Temple's bound for an excited level of He₂H₆⁹⁺ as a piece of the triangular lattice

Nuclei 1–8, of charges 2, 1, 1, 1, 1, 1, 1, 2, are fixed in the xy plane at (0,2), (2,2), (3,1), (4,0), (4,2), (5,1), (6,2) and (8,2), with x in units of 0.6 and y in units of 0.6√3. An electron in ℝ³, at distances r₁, …, r₈ from them, has H = −½Δ − 2/r₁ − 1/r₂ − … − 1/r₇ − 2/r₈ in atomic units. We enclose the lowest level E that transforms like x under C₂v, about the centroid, from a trial function's mean ⟨H⟩ and variance σ².

Bounds are rounded outwards (lower ones down, upper ones up), and gaps come from the printed numbers. Each basis's ⟨H⟩ and Eckart's numerator are rounded up, and ρ and Eckart's denominator down.

The point group C₂v makes the sites within {1,8}, {2,7} and {3,6} equivalent. The distances, which the sums use unrounded, are
site | to 1 | to 2 | to 3 | to 4 | to 5 | to 6 | to 7 | to 8 | others' charge/distance, summed
1 | 0 | 1.2 | 2.08 | 3.17 | 2.4 | 3.17 | 3.6 | 4.8 | 3.06
2 | 1.2 | 0 | 1.2 | 2.4 | 1.2 | 2.08 | 2.4 | 3.6 | 5.20
3 | 2.08 | 1.2 | 0 | 1.2 | 1.2 | 1.2 | 2.08 | 3.17 | 5.41
4 | 3.17 | 2.4 | 1.2 | 0 | 2.08 | 1.2 | 2.4 | 3.17 | 4.24
5 | 2.4 | 1.2 | 1.2 | 2.08 | 0 | 1.2 | 1.2 | 2.4 | 5.48

All trial functions below have E's symmetry. If ρ is at most the next level of that symmetry, then ⟨(H−E)(H−ρ)⟩ ≥ 0, so E ≥ ⟨H⟩ − σ²/(ρ − ⟨H⟩) once ⟨H⟩ < ρ. Birman–Schwinger with N Sturmian shells on each of the 8 sites and a bounded tail certifies these floors under the first three such levels:
N | lowest | second | third | time
2 | −11.0 | −8.23 | −7.88 | 40 ms
4 | −6.82 | −5.52 | −4.48 | 50 ms
6 | −5.83 | −4.92 | −3.89 | 0.1 s
8 | −5.60 | −4.69 | −3.77 | 0.3 s
12 | −5.506 | −4.557 | −3.723 | 4.7 s
So take ρ = −4.56.

As a first trial function u, add up
9e^(−1.5rᵢ²) + 9e^(−10rᵢ²) for i = 1, and its negative for i = 8;
2e^(−0.3rᵢ²) + 10e^(−1.5rᵢ²) + 3e^(−10rᵢ²) for i = 2, and its negative for i = 7;
e^(−0.3rᵢ²) + 5e^(−1.5rᵢ²) + e^(−10rᵢ²) for i = 3, and its negative for i = 6.
With T = −½Δ and V = T − H, normalized u has ⟨T⟩ = 1.633, ⟨V⟩ = 7.060, ‖Tu‖² = 8.33, 2⟨Tu,Vu⟩ = 34.29 and ⟨V²⟩ = 57.67. So ⟨H⟩ is in [−5.427, −5.426] and σ² = ‖Hu‖² − ⟨H⟩² ≈ 8.33 − 34.29 + 57.67 − 29.45, from unrounded integrals, is at most 2.26, which gives E ≥ −5.427 − 2.26/0.866 ≥ −8.04.

Now give each site Gaussians with exponents 0.03×2.5ʲ, j = 0–32 for s, 0–16 for p, 0–7 for d and 2–5 for f, and keep their combinations of that symmetry; the interval integrals take 106 s. Temple uses the Ritz vector, and Lehmann's bound is Temple's maximized over the basis, which grows in j or in angular momentum, whichever gives the smaller σ². The split is the percentage of σ² within 0.06 of a site, from 0.06 to 0.6, and beyond 0.6 (uncertified).
basis | size | ⟨H⟩ | σ² ≤ | split | Temple | Lehmann | its gap/(−E)
s, j≤4 | 15 | −5.334 | 2.26 | 34/54/12 | −8.26 | −7.35 | 37%
s, j≤7 | 24 | −5.448 | 1.83 | 78/18/4 | −7.51 | −6.44 | 18%
s, j≤11 | 36 | −5.452 | 0.484 | 70/16/14 | −6.00 | −5.84 | 7.1%
s, j≤16 | 51 | −5.452 | 0.180 | 21/41/38 | −5.66 | −5.65 | 3.6%
sp, j≤16 | 187 | −5.4767 | 0.0454 | 81/11/8 | −5.527 | −5.514 | 0.68%
sp, j≤21 | 202 | −5.4767 | 0.0130 | 32/40/28 | −5.491 | −5.489 | 0.22%
spd, j≤21 | 290 | −5.47728 | 0.00389 | 93/4/3 | −5.4816 | −5.4812 | 0.072%
spd, j≤26 | 305 | −5.477284 | 0.000676 | 60/22/18 | −5.47803 | −5.47793 | 0.012%
spd, j≤32 | 323 | −5.477284 | 0.000331 | 17/46/37 | −5.47765 | −5.47756 | 0.0050%
spdf, j≤32 | 387 | −5.4772912 | 0.000102 | 31/39/30 | −5.477403 | −5.477381 | 0.0016%
In the last row Temple's bound is 0.000102/0.917 ≈ 0.00011 under ⟨H⟩, and beats the Sturmian floor −5.506.

Raising the top exponent from 6.8×10⁶ to 6.7×10⁸ divides σ² by 5.8 and lifts Temple's bound by 0.0036, while the unrounded ⟨H⟩ moves by less than 10⁻⁹. A missing cusp costs variance in proportion to (charge × ψ)² at the site. The best ψ has |ψ| = 0.76 at {1,8}, |ψ| = 0.52 at {2,7}, |ψ| = 0.26 at {3,6}, |ψ| < 0.0001 at {4} and |ψ| < 0.0001 at {5}, which, counting every site, predicts shares of 87%, 10%, 3%, <1% and <1%; within 0.06 of the sites, the row spd, j≤21 has 87%, 10%, 3%, <1% and <1%. In the row s, j≤7, Lehmann's vector cuts Temple's error, measured from −5.4772912, 2.1-fold although only 80% of it is the wanted state; 19% is the last row's second Ritz state, at −4.51.

Leaving out some of the 387 functions moves the two unrounded bounds as follows:
left out | ⟨H⟩ rises by | Lehmann falls by
j>11 | 1.8×10⁻⁵ | 0.15
exponents up to 0.075 | 5.7×10⁻⁸ | 2.2×10⁻⁷
p | 0.00085 | 0.021
d | 8.0×10⁻⁵ | 0.0017
f | 6.8×10⁻⁶ | 0.00017
those on {1,8} | 0.073 | 0.061
those on {2,7} | 0.016 | 0.16
those on {3,6} | 0.0044 | 0.013
those on {4} | 3.4×10⁻⁶ | 0.00010
those on {5} | 9.0×10⁻⁵ | 0.0027

The second level's floor from N = 4, −5.52, is under E itself and can't serve as ρ. With ρ = −4.92 from N = 6, Temple's last gap would be 0.00018 in place of 0.00011. Lehmann's method with two levels under ρ = −3.73 gives E ≥ −5.477339. Its floor for the second level of this symmetry, with the second Ritz value, puts that level in [−4.506103, −4.506003], which is [0.97118, 0.97134] above E. By Eckart's inequality, at most (⟨H⟩ − E)/(ρ − E) ≤ 4.8×10⁻⁵/0.917 ≤ 5.3×10⁻⁵ of the last Ritz vector's squared norm lies outside the true state. Altogether −5.477339 ≤ E ≤ −5.4772912.